How much frustration a ferromagnet on the stacked deltoidal trihexagonal lattice survives, J = (−1, −1, −1, −1, J₅)

Spins 1/2 sit on the infinite stacked deltoidal trihexagonal lattice (identical layers directly above each other). Its 3D cell has six sites (A, B1 to B3, C1, C2), and B1(−1,1,0) is B1 shifted by (−1,1,0) cells. Each cell's 18 bonds form five symmetry classes:
class 1, J₁ = −1: A–B1, A–B1(−1,1,0), A–B2, A–B2(−1,0,0), A–B3, A–B3(0,1,0) (in a layer, making sheets)
class 2, J₂ = −1: B1–C1, B1–C2, B2–C1(0,1,0), B2–C2, B3–C1, B3–C2(−1,0,0) (in a layer, making sheets)
class 3, J₃ = −1: B1–B1(0,0,1), B2–B2(0,0,1), B3–B3(0,0,1) (between layers, making chains)
class 4, J₄ = −1: A–A(0,0,1) (between layers, making chains)
class 5, J₅ > 0: C1–C1(0,0,1), C2–C2(0,0,1) (between layers, making chains)
H = Σ J Sᵢ·Sⱼ counts each bond once, with ħ = 1. Bound J₅*, the largest J₅ at which the fully polarized state is a ground state.

Bounds are rounded outwards (lower ones down, upper ones up). Gaps come from the printed bounds.

Let p₁, p₂, p₃, p₄, p₅ average the singlet projector Π = 1/4 − S·S by class. A cell's energy exceeds the polarized state's by 6p₁ + 6p₂ + 3p₃ + p₄ − 2J₅p₅. Three spins obey aΠ₁₂ + bΠ₂₃ ≥ Π₁₃/(1/a + 1/b) for a, b > 0, like conductances in series. The path C1–B3–B3(0,0,1)–C1(0,0,1) spans a class-5 bond. Sharing each ferromagnetic coupling among that path's symmetry copies gives 3/2 to each of its two class-2 bonds and 3/2 to its one class-3 bond. So J₅* ≥ 1/(2 × 2/3 + 2/3) = 1/2.

To test a magnon, tilt the spins by small angles proportional to u = 1, 2, 2, 2, 7, 7 on A, B1, B2, B3, C1, C2, changing sign with each step along the third axis. A bond's Π is then proportional to (Δu)², and by class Σ(Δu)² is 6 × 1² = 6, 6 × 5² = 150, 3 × 4² = 48, 4 and 2 × 14² = 392. So J₅* ≤ (6 + 150 + 48 + 4)/392 = 26/49 < 0.531.

This optimized state lies below the polarized one for J₅ over its entry, by interval arithmetic.
state | J₅* ≤
one magnon, with Bloch phases (0°, 0°, 180°) per cell | 0.530
A search for compact bound states of two, three or four magnons found none that beats one magnon.

Spread the coefficients of 6p₁ + 6p₂ + 3p₃ + p₄ − 2J₅p₅ over a cluster to make an operator W, perhaps with added terms whose weights cancel over equivalent places. If W ≥ 0, then summing its symmetry copies shows that no state lies below the polarized one, so J₅* ≥ J₅. Here is one of 12 clusters tried with tuned weights, the best trade-off of bound and simplicity in its size range:
I, a class-3 bond with eight of its ten neighbours: B1, B1(0,0,1), C1, C2, C1(0,0,1), C2(0,0,1), A, A(0,0,1), A(1,−1,0), A(1,−1,1)
The table has the best J₅ at which a search by Newton's method certified each, to 0.001, with the number of free weights in brackets.
cluster | sites | equal weights | tuned weights | added pair terms | added four-site terms | gap relative to 0.530 | seconds
I | 10 | 0.529 | none free | none free | none free | 0.19% | 0.3

At J₅ = 0.52, number the sites of I from 1 to 10 and share out these weights evenly:
Π, class 1, total 6: 6 over 1–7, 1–9, 2–8, 2–10
Π, class 2, total 6: 6 over 1–3, 1–4, 2–5, 2–6
Π, class 3, total 3: 3 over 1–2
Π, class 4, total 1: 1 over 7–8, 9–10
Π, class 5, total −1.04: −1.04 over 3–5, 4–6
Interval Cholesky factorization proves W ≥ 0.0087 outside the polarized multiplet, where it vanishes, so J₅* ≥ 0.52. The table's 0.529 comes from a separate certificate at that J₅, with equal weights.

The best lower bound is the table's entry for I with equal weights, whose certificate isn't printed. So 0.529 ≤ J₅* ≤ 0.530. The two sides are only 0.001 apart.